Two-dimensional Ca¹⁸⁺, odd under reflection: a lower bound from the local energy, built term by term

Electrons 1 and 2 move in the xy plane around a fixed nucleus of charge 20. Their distances from it are a and b, and from each other u, and ∇ acts on the coordinates of both. E is the lowest level with orbital angular momentum 0 whose spatial wave function is odd under y → −y. In units of 1/20 bohr and 400 hartree
  H = −∇²/2 + V, with V = −1/a − 1/b + 1/(20u).
A large variational calculation gives E ≈ −0.430302 (computed), and the continuum for this symmetry starts at −2/9 (the symmetry rules out s orbitals). The task is to prove a lower bound without a basis set.

Use Hylleraas's coordinates s = a + b, t = a − b and u. Let p = ab, and let c = (a² + b² − u²)/(2ab) be the cosine of the angle at the nucleus. So V = 1/(20u) − s/p, and the configurations are |t| ≤ u ≤ s. The Cartesian coordinates x₁, y₁, x₂, y₂ are measured from the nucleus. The lowest state is unique and has no nodes beyond those that its symmetry forces, so it is χ times a function of s, t and u that is even in t, where χ = x₁y₂ − y₁x₂. As ∇²χ = 0, ∇²(χf) = χΔf, where Δf = ∇²f + 2∇χ·∇f/χ. Then
  |∇s|² = 2, |∇t|² = 2, |∇u|² = 2, ∇s·∇t = 0, ∇s·∇u = s(1 − c)/u, ∇t·∇u = t(1 + c)/u, Δs = 3s/p, Δt = −3t/p, Δu = 6/u.

The local energy of φ = χ exp(−S) is
  W = Hφ/φ = V + ΔS/2 − |∇S|²/2.
For any state ψ of this form, integration by parts gives ⟨ψ|H − W|ψ⟩ = ∫|∇ψ − ψ∇φ/φ|²/2 ≥ 0, so E ≥ inf W (Barta's inequality). Here S must be finite inside the region. It may have cusps, but no kink across a surface, which would add a delta function to W. W is concave in the coefficients of S, so optimizing them is a convex problem with one constraint for each configuration, and only a few constraints are active. Adding a multiple of f to S changes W at the rate Δf/2 − ∇S·∇f. It can raise the best bound by at most its coefficient times the sum of these rates, weighted by the active constraints' Lagrange multipliers. Limits are for ε → 0⁺. Where W diverges, the constraint is that its leading coefficient is not negative, and the rates are those of that coefficient. The rates use the printed coefficients. Multipliers and optimized values are only computed. The multipliers add up to 1, apart from those where W diverges, and negligible ones are left out. “Proved” means that W ≥ the bound, with its denominators cleared, was verified rigorously for all configurations by Bernstein subdivision. Proved bounds are rounded down, and the gaps and their percentages come from the bounds and E as printed.

Start with S = αs + βu, for which
  W = (60β + 1)/(20u) − α² − β² − αβs(1 − c)/u + (3α − 2)s/(2p).
With β = 0 and α = 0.667, E ≥ −0.4449 is proved, which leaves a gap of 0.015 to the computed E.
At the optimum, the active constraints are:
  (1) s = 2/ε, t = 1/ε, u = 1/ε (both far away, in line on the same side of the nucleus): W → −α² − β², multiplier 1
  (2) s = 5 + ε, t = 5, u = 5 (electron 2 at the nucleus, in line on the same side of the nucleus): εW → 3α − 2, multiplier 0.44

Each new term comes from a scan of simple ones, with constants sized from the variational wave function. Every candidate in turn is added, with all the coefficients roughly optimized, and one is picked by how much of the gap it closes, with a penalty for a long Δf. The other candidates shown are sampled afterwards, favouring those that gain, but leaving out any that beat it or nearly tie. Pairs of the candidates shown are tried too, though some may be skipped. A pair is kept only if it looks clearly better than those tried that include the term picked and have no tiny coefficient. The search also tries dropping a term that it added earlier, or changing any constant in it. These tries are reported only when they are adopted.

Round 1. About 90 candidates are tried for a term γf, including these:
  f = st²/(s² + t²), Δf = 4s(s⁴ − 13s²t² + 6t⁴)/((s² + t²)²(s² − t²)).
  f = ln(10 + u²), Δf = 16/(10 + u²) − 8u²/(10 + u²)².
  f = ln(10 + a) + ln(10 + b), Δf = 3/(a(10 + a)) − 1/(10 + a)² + 3/(b(10 + b)) − 1/(10 + b)².
  f = u²/(20 + s), Δf = 16/(20 + s) − 4s(1 − c)/(20 + s)² − 3su²/(p(20 + s)²) + 4u²/(20 + s)³.
With all the coefficients optimized again:
  f | rates at (1), (2) | weighted sum | best γ | bound
  st²/(s² + t²) | 0.16, −1.5 | −0.5 | −0.010 | −0.4395
  ln(10 + u²) | 0, 0 | 0 | no gain (meaning under about 1% of what is left to gain)
  ln(10 + a) + ln(10 + b) | 0, 0.3 | 0.13 | 0.53 | −0.4341
  u²/(20 + s) | 0.33, −0.12 | 0.28 | no gain
Keep ln(10 + a) + ln(10 + b), so that S = αs + βu + γ(ln(10 + a) + ln(10 + b)).
With γ = 0.5, β = −0.004 and α = 0.622, E ≥ −0.4342 is proved, which leaves a gap of 0.0039.
At the optimum, the active constraints are:
  (1) s = 7.6, t = 5, u = 5 (in line on the same side of the nucleus): multiplier 0.53
  (2) s = 4.9, t = 0, u = 4.9 (in line on opposite sides of the nucleus): multiplier 0.47
Constraint (1) lies on u = t, where
  W = (60β + 1)/(20t) + 3γ/((10 + 0.5s + 0.5t)(s + t)) − γ/(2(10 + 0.5s + 0.5t)²) + 6γ/((20 + s − t)(s − t)) − 2γ/(20 + s − t)² + 2(3α − 2)s/(s² − t²) − (α + 0.5γ/(10 + 0.5s + 0.5t) + γ/(20 + s − t))² − (β + 0.5γ/(10 + 0.5s + 0.5t) − γ/(20 + s − t))².

Round 2. About 90 candidates are tried for a term δf, including these:
  f = t²/u, Δf = −2t²(3 + 2c)/u³ + 4/u − 6t²/(up).
  f = st²/(100 + s² + t²), Δf = 4s/(100 + s² + t²) − 3st²/(p(100 + s² + t²)) − 32st²/(100 + s² + t²)² − 6s³t²/(p(100 + s² + t²)²) + 6st⁴/(p(100 + s² + t²)²) + 16s³t²/(100 + s² + t²)³ + 16st⁴/(100 + s² + t²)³.
  f = su, Δf = 2s(4 − c)/u + 3su/p. It makes ε²W → −δ² at s = 1/ε + 5, t = 0, u = 5, so δ = 0.
  f = u³/s², Δf = 6u(3 + 2c)/s² + 12u³/s⁴ − 6u³/(s²p).
  f = t²/(10 + u)², Δf = 4/(10 + u)² − 6t²/(p(10 + u)²) − 4t²(5 + 2c)/(u(10 + u)³) + 12t²/(10 + u)⁴.
  f = u³/(5 + s)², Δf = 30u/(5 + s)² − 12su(1 − c)/(5 + s)³ − 6su³/(p(5 + s)³) + 12u³/(5 + s)⁴.
With all the coefficients optimized again:
  f | rates at (1), (2) | weighted sum | best δ | bound
  t²/u | −2.4, 0.41 | −1.1 | −0.0031 | −0.4320
  st²/(100 + s² + t²) | −0.30, 0.079 | −0.12 | −0.017 | −0.4326
  u³/s² | 1.5, −1.9 | −0.098 | no gain
  t²/(10 + u)² | −0.049, 0.0090 | −0.022 | −0.12 | −0.4321
  u³/(5 + s)² | 0.50, −0.42 | 0.068 | 0.0027 | −0.4340
Keep t²/u, so that S = αs + βu + γ(ln(10 + a) + ln(10 + b)) + δt²/u.
With δ = −0.003, γ = 0.18, β = −0.007 and α = 0.6467, E ≥ −0.43201 is proved, which leaves a gap of 0.0017.
At the optimum, the active constraints are:
  (1) s = 3.94, t = 0, u = 3.21 (109° apart as seen from the nucleus): multiplier 0.7
  (2) s = 14.2, t = 10, u = 10 (in line on the same side of the nucleus): multiplier 0.3
Constraint (1) lies on t = 0, where
  W = −β²(s² − u²)/s² + 2(3α − 2)/s + (60β + 40δ + 1)/(20u) + 6γ/(s(10 + 0.5s)) − γ/(10 + 0.5s)² − (α + βu/s + γ/(10 + 0.5s))².

Round 3. About 90 candidates are tried for a term ηf, including these:
  f = u²/(100 + s²), Δf = 16/(100 + s²) − 8s²(1 − c)/(100 + s²)² − 4u²/(100 + s²)² − 6s²u²/(p(100 + s²)²) + 16s²u²/(100 + s²)³.
  f = ln(5 + u), Δf = 6/(u(5 + u)) − 2/(5 + u)².
  f = t²/s, Δf = 4/s + 4t²/s³ − 9t²/(sp).
  f = t²u/s², Δf = 2t²(3 + 4c)/(s²u) + 4u/s² + 12t²u/s⁴ − 12t²u/(s²p).
  f = u²/s, Δf = 4(3 + c)/s + 4u²/s³ − 3u²/(sp).
  f = u²/(20 + s)³, Δf = 16/(20 + s)³ − 12s(1 − c)/(20 + s)⁴ − 9su²/(p(20 + s)⁴) + 24u²/(20 + s)⁵.
With all the coefficients optimized again:
  f | rates at (1), (2) | weighted sum | best η | bound
  u²/(100 + s²) | 0.0019, 0.047 | 0.015 | 0.057 | −0.43128
  ln(5 + u) | −0.031, 0.017 | −0.017 | −0.073 | −0.43123
  t²/s | 0.51, −0.35 | 0.25 | 0.0018 | −0.43169
  t²u/s² | 0.41, 0.38 | 0.40 | 0.0010 | −0.43166
  u²/s | −0.18, 0.91 | 0.15 | 0.00081 | −0.43191
  u²/(20 + s)³ | −0.000015, 0.00034 | 0.000092 | 8.0 | −0.43140
Keep ln(5 + u), so that S = αs + βu + γ(ln(10 + a) + ln(10 + b)) + δt²/u + η ln(5 + u).
With η = −0.07, δ = −0.0025, γ = 0.26, β = 0.0007 and α = 0.64, E ≥ −0.43127 is proved, which leaves a gap of 0.00097.
At the optimum, the active constraints are:
  (1) s = 7.14, t = 3.76, u = 5.69 (89° apart as seen from the nucleus): multiplier 0.78
  (2) s = 3.3, t = 0, u = 1.8 (66° apart as seen from the nucleus): multiplier 0.22

Round 4. About 80 candidates are tried for a term ζf, including these:
  f = ln(10 + s²), Δf = 4/(10 + s²) + 6s²/(p(10 + s²)) − 8s²/(10 + s²)².
  f = t²/(2 + u), Δf = 4/(2 + u) − 6t²/(p(2 + u)) − 2t²(5 + 2c)/(u(2 + u)²) + 4t²/(2 + u)³.
  f = ln(10 + s + u), Δf = 6/(u(10 + s + u)) + 3s/(p(10 + s + u)) − 4/(10 + s + u)² − 2s(1 − c)/(u(10 + s + u)²).
  f = u³/(2 + s)², Δf = 30u/(2 + s)² − 12su(1 − c)/(2 + s)³ − 6su³/(p(2 + s)³) + 12u³/(2 + s)⁴.
  f = u²/(5 + s), Δf = 16/(5 + s) − 4s(1 − c)/(5 + s)² − 3su²/(p(5 + s)²) + 4u²/(5 + s)³.
  f = u³/(5 + s)³, Δf = 30u/(5 + s)³ − 18su(1 − c)/(5 + s)⁴ − 9su³/(p(5 + s)⁴) + 24u³/(5 + s)⁵.
  f = u/(2 + s), Δf = 6/(u(2 + s)) − 2s(1 − c)/(u(2 + s)²) − 3su/(p(2 + s)²) + 4u/(2 + s)³.
With all the coefficients optimized again:
  f | rates at (1), (2) | weighted sum | best ζ | bound
  ln(10 + s²) | −0.0573, 0.155 | −0.011 | −0.013 | −0.43118
  t²/(2 + u) | −0.28, 0.53 | −0.10 | −0.0034 | −0.43099
  ln(10 + s + u) | −0.025, 0.084 | −0.0010 | no gain
  u³/(2 + s)² | −0.00045, 0.58 | 0.13 | 0.00087 | −0.43116
  u²/(5 + s) | −0.12, 0.59 | 0.036 | 0.0035 | −0.43115
  u³/(5 + s)³ | −0.00050, 0.028 | 0.0058 | 0.015 | −0.43117
  u/(2 + s) | −0.020, 0.13 | 0.013 | 0.0064 | −0.43115
Keep t²/(2 + u), so that S = αs + βu + γ(ln(10 + a) + ln(10 + b)) + δt²/u + η ln(5 + u) + ζt²/(2 + u).
With ζ = −0.0034, η = −0.076, δ = −0.0005, γ = 0.233, β = 0.001 and α = 0.6424, E ≥ −0.43101 is proved, which leaves a gap of 0.00071.
At the optimum, the active constraints are:
  (1) s = 5.75, t = 2.18, u = 3.69 (68° apart as seen from the nucleus): multiplier 0.75
  (2) s = 6, t = 0, u = 6 (in line on opposite sides of the nucleus): multiplier 0.23
  (3) s = 28.6, t = 24, u = 28.6 (in line on opposite sides of the nucleus): multiplier 0.02
  (4) s = ε, t = 0, u = ε (both at the nucleus, in line on opposite sides of the nucleus): εW → 6α + 3β + 0.6γ + 2δ + 0.6η − 3.95, multiplier 0.023
  (5) s = ε + ε², t = ε, u = ε (both at the nucleus, in line on the same side of the nucleus): ε²W → 3α + 0.3γ − 6δ − 2, multiplier 0.0052
Constraint (2) lies on s = u, t = 0, where
  W = (120α + 60β + 40δ − 79)/(20u) + 6γ/(u(10 + 0.5u)) − γ/(10 + 0.5u)² + 2ζ/(2 + u) + 3η/(u(5 + u)) − η/(5 + u)² − (α + β + γ/(10 + 0.5u) + η/(5 + u))².

Round 5. About 80 candidates are tried for a term κf, including these:
  f = u²/s.
  f = t²/(10 + s²), Δf = 4/(10 + s²) − 6t²/(p(10 + s²)) − 4t²/(10 + s²)² − 6s²t²/(p(10 + s²)²) + 16s²t²/(10 + s²)³.
  f = s²/(20 + s), Δf = 4/(20 + s) + 6s²/(p(20 + s)) − 8s/(20 + s)² − 3s³/(p(20 + s)²) + 4s²/(20 + s)³.
  f = t²/(5 + s)³, Δf = 4/(5 + s)³ − 6t²/(p(5 + s)³) − 9st²/(p(5 + s)⁴) + 24t²/(5 + s)⁵.
  f = t⁴/(2 + s)³, Δf = 24t²/(2 + s)³ − 12t⁴/(p(2 + s)³) − 9st⁴/(p(2 + s)⁴) + 24t⁴/(2 + s)⁵.
  f = u³/(2 + s)³, Δf = 30u/(2 + s)³ − 18su(1 − c)/(2 + s)⁴ − 9su³/(p(2 + s)⁴) + 24u³/(2 + s)⁵.
With all the coefficients optimized again:
  f | rates at (1), (2), (3), (4), (5) | weighted sum | best κ | bound
  u²/s | 0.55, −1.3, −1.8, 0, −3 | 0.062 | 0.00041 | −0.43097
  t²/(10 + s²) | 0.015, 0.043, 0.0033, 0, 0 | 0.021 | 0.012 | −0.43078
  s²/(20 + s) | 0.0089, −0.081, −0.49, 0, 0 | −0.022 | −0.0014 | −0.43097
  t²/(5 + s)³ | 0.00054, 0.0015, 0.00031, 0, 0 | 0.00076 | 0.27 | −0.43081
  t⁴/(2 + s)³ | 0.094, 0, −0.026, 0, 0 | 0.070 | 0.00051 | −0.43096
  u³/(2 + s)³ | 0.056, −0.13, −0.055, 0, 0 | 0.011 | 0.0015 | −0.43098
Keep t²/(10 + s²), so that S = αs + βu + γ(ln(10 + a) + ln(10 + b)) + δt²/u + η ln(5 + u) + ζt²/(2 + u) + κt²/(10 + s²).
With κ = 0.012, ζ = −0.0043, η = −0.08, δ = −0.0006, γ = 0.251, β = 0.00136 and α = 0.6408, E ≥ −0.4308 is proved, which leaves a gap of 0.00050.
At the optimum, the active constraints are:
  (1) s = 5.07, t = 1.81, u = 3.4 (75° apart as seen from the nucleus): multiplier 0.79
  (2) s = 7.3, t = 3, u = 7.3 (in line on opposite sides of the nucleus): multiplier 0.12
  (3) s = 1/ε + 6.5, t = 1/ε, u = 1/ε + 6.5 (electron 1 far away, in line on opposite sides of the nucleus): multiplier 0.05
  (4) s = 4, t = 0, u = 1.9 (57° apart as seen from the nucleus): multiplier 0.04
  (5) s = 3 + ε, t = 3, u = 3 (electron 2 at the nucleus, in line on the same side of the nucleus): εW → 3α + 0.3γ − 6δ − 3.6ζ − 504κ/361 − 2, multiplier 0.013
  (6) s = ε, t = 0, u = ε (both at the nucleus, in line on opposite sides of the nucleus): εW → 6α + 3β + 0.6γ + 2δ + 0.6η − 3.95, multiplier 0.00041
Constraint (3) lies on s = 1/ε + ℓ, t = 1/ε, u = 1/ε + ℓ for some ℓ, where
  W → (3α − 6δ − 6ζ − 2)/ℓ + 3γ/(ℓ(10 + 0.5ℓ)) − γ/(2(10 + 0.5ℓ)²) − (α + β − δ − ζ + 0.5γ/(10 + 0.5ℓ))² − (2δ + 2ζ − 0.5γ/(10 + 0.5ℓ))².

Round 6. About 70 candidates are tried for a term νf, including these:
  f = t⁴/s³, Δf = 24t²/s³ + 24t⁴/s⁵ − 21t⁴/(s³p).
  f = t²/(5 + u)², Δf = 4/(5 + u)² − 6t²/(p(5 + u)²) − 4t²(5 + 2c)/(u(5 + u)³) + 12t²/(5 + u)⁴.
  f = t²/(50 + s²), Δf = 4/(50 + s²) − 6t²/(p(50 + s²)) − 4t²/(50 + s²)² − 6s²t²/(p(50 + s²)²) + 16s²t²/(50 + s²)³.
  f = t²/(10 + u), Δf = 4/(10 + u) − 6t²/(p(10 + u)) − 2t²(5 + 2c)/(u(10 + u)²) + 4t²/(10 + u)³.
  f = ln(10 + s²).
With all the coefficients optimized again:
  f | rates at (1), (2), (3), (4), (5), (6) | weighted sum | best ν | bound
  t⁴/s³ | 0.252, 0.241, 0.863, 0, −21, 0 | −0.0019 | no gain
  t²/(5 + u)² | −0.0020, 0.0085, 0, 0.042, −0.28, 0 | −0.0025 | −0.0067 | −0.43077
  t²/(50 + s²) | 0.00402, 0.00197, 0, 0.0303, −0.352, 0 | 0.000048 | no gain
  t²/(10 + u) | 0.0079, 0.0080, 0.47, 0.17, −1.4, 0 | 0.019 | 0.00079 | −0.43077
  ln(10 + s²) | −0.012, −0.095, 0, 0.040, 0.95, 0 | −0.0069 | −0.012 | −0.43072
Keep ln(10 + s²), so that S = αs + βu + γ(ln(10 + a) + ln(10 + b)) + δt²/u + η ln(5 + u) + ζt²/(2 + u) + κt²/(10 + s²) + ν ln(10 + s²).
With ν = −0.012, κ = 0.013, ζ = −0.004, η = −0.073, δ = −0.0007, γ = 0.293, β = 0.00056 and α = 0.64103, E ≥ −0.43073 is proved, which leaves a gap of 0.00043.
At the optimum, the active constraints are:
  (1) s = 4.24, t = 1.35, u = 2.68 (70° apart as seen from the nucleus): multiplier 0.531
  (2) s = 7.7, t = 3.2, u = 6.3 (102° apart as seen from the nucleus): multiplier 0.44
  (3) s = 1/ε + 7, t = 1/ε, u = 1/ε + 7 (electron 1 far away, in line on opposite sides of the nucleus): multiplier 0.02
  (4) s = 7, t = 0, u = 7 (in line on opposite sides of the nucleus): multiplier 0.006
  (5) s = 3.7, t = 0, u = 1.9 (62° apart as seen from the nucleus): multiplier 0.003
  (6) s = 3 + ε, t = 3, u = 3 (electron 2 at the nucleus, in line on the same side of the nucleus): εW → 3α + 0.3γ − 6δ − 3.6ζ − 504κ/361 + 18ν/19 − 2, multiplier 0.016

Round 7. About 70 candidates are tried for a term τf, including these:
  f = t²/(20 + t²), Δf = 4/(20 + t²) − 6t²/(p(20 + t²)) − 20t²/(20 + t²)² + 6t⁴/(p(20 + t²)²) + 16t⁴/(20 + t²)³.
  f = t²u/(20 + s)², Δf = 2t²(5 + 2c)/(u(20 + s)²) + 4u/(20 + s)² − 6t²u/(p(20 + s)²) + 4st²(c − 1)/(u(20 + s)³) − 6st²u/(p(20 + s)³) + 12t²u/(20 + s)⁴.
  f = u²/(20 + s)³.
  f = u²/(s + u), Δf = 16/(s + u) − 4s(1 − c)/(s + u)² − 14u/(s + u)² − 3su²/(p(s + u)²) + 4su(1 − c)/(s + u)³ + 8u²/(s + u)³.
  f = u²/s.
  f = t⁴/(5 + s)³, Δf = 24t²/(5 + s)³ − 12t⁴/(p(5 + s)³) − 9st⁴/(p(5 + s)⁴) + 24t⁴/(5 + s)⁵.
  f = t²u/s².
With all the coefficients optimized again:
  f | rates at (1), (2), (3), (4), (5), (6) | weighted sum | best τ | bound
  t²/(20 + t²) | 0.00043, −0.069, 0, 0.1, 0.1, −0.43 | −0.036 | −0.0018 | −0.43069
  t²u/(20 + s)² | 0.0072, −0.0050, −0.32, 0.019, 0.0068, −0.12 | −0.0066 | no gain
  u²/(20 + s)³ | 0.00025, −0.00018, 0, −0.00052, 0.00037, −0.00029 | 0.000047 | 3.8 | −0.43059
  u²/(s + u) | 0.32, −0.24, −0.76, −0.55, 0.60, −0.75 | 0.036 | 0.0048 | −0.43056
  u²/s | 0.80, −0.42, −1.7, −1.3, 1.3, −3 | 0.15 | 0.00087 | −0.43060
  t⁴/(5 + s)³ | 0.022, 0.044, 1.1, 0, 0, −0.81 | 0.040 | 0.0012 | −0.43070
  t²u/s² | 0.25, 0.064, −0.32, 0.29, 0.28, −12 | −0.035 | no gain
Keep u²/(s + u), so that S = αs + βu + γ(ln(10 + a) + ln(10 + b)) + δt²/u + η ln(5 + u) + ζt²/(2 + u) + κt²/(10 + s²) + ν ln(10 + s²) + τu²/(s + u).
With τ = 0.0048, ν = −0.013, κ = 0.01, ζ = −0.0044, η = −0.061, δ = −0.00035, γ = 0.265, β = −0.00406 and α = 0.64415, E ≥ −0.43057 is proved, which leaves a gap of 0.00027.

In all, S = 0.64415s − 0.00406u + 0.265(ln(10 + a) + ln(10 + b)) − 0.00035t²/u − 0.061 ln(5 + u) − 0.0044t²/(2 + u) + 0.01t²/(10 + s²) − 0.013 ln(10 + s²) + 0.0048u²/(s + u)
gives E ≥ −0.43057. The gap is 1.8% of the first one, and 0.13% of the binding energy. Optimized, all the terms give −0.43056, and leaving out one that was added earlier would give:
  without ln(10 + a) + ln(10 + b): −0.4333
  without t²/u: −0.43058
  without ln(5 + u): −0.43133
  without t²/(2 + u): −0.43081
  without t²/(10 + s²): −0.43082
  without ln(10 + s²): −0.43072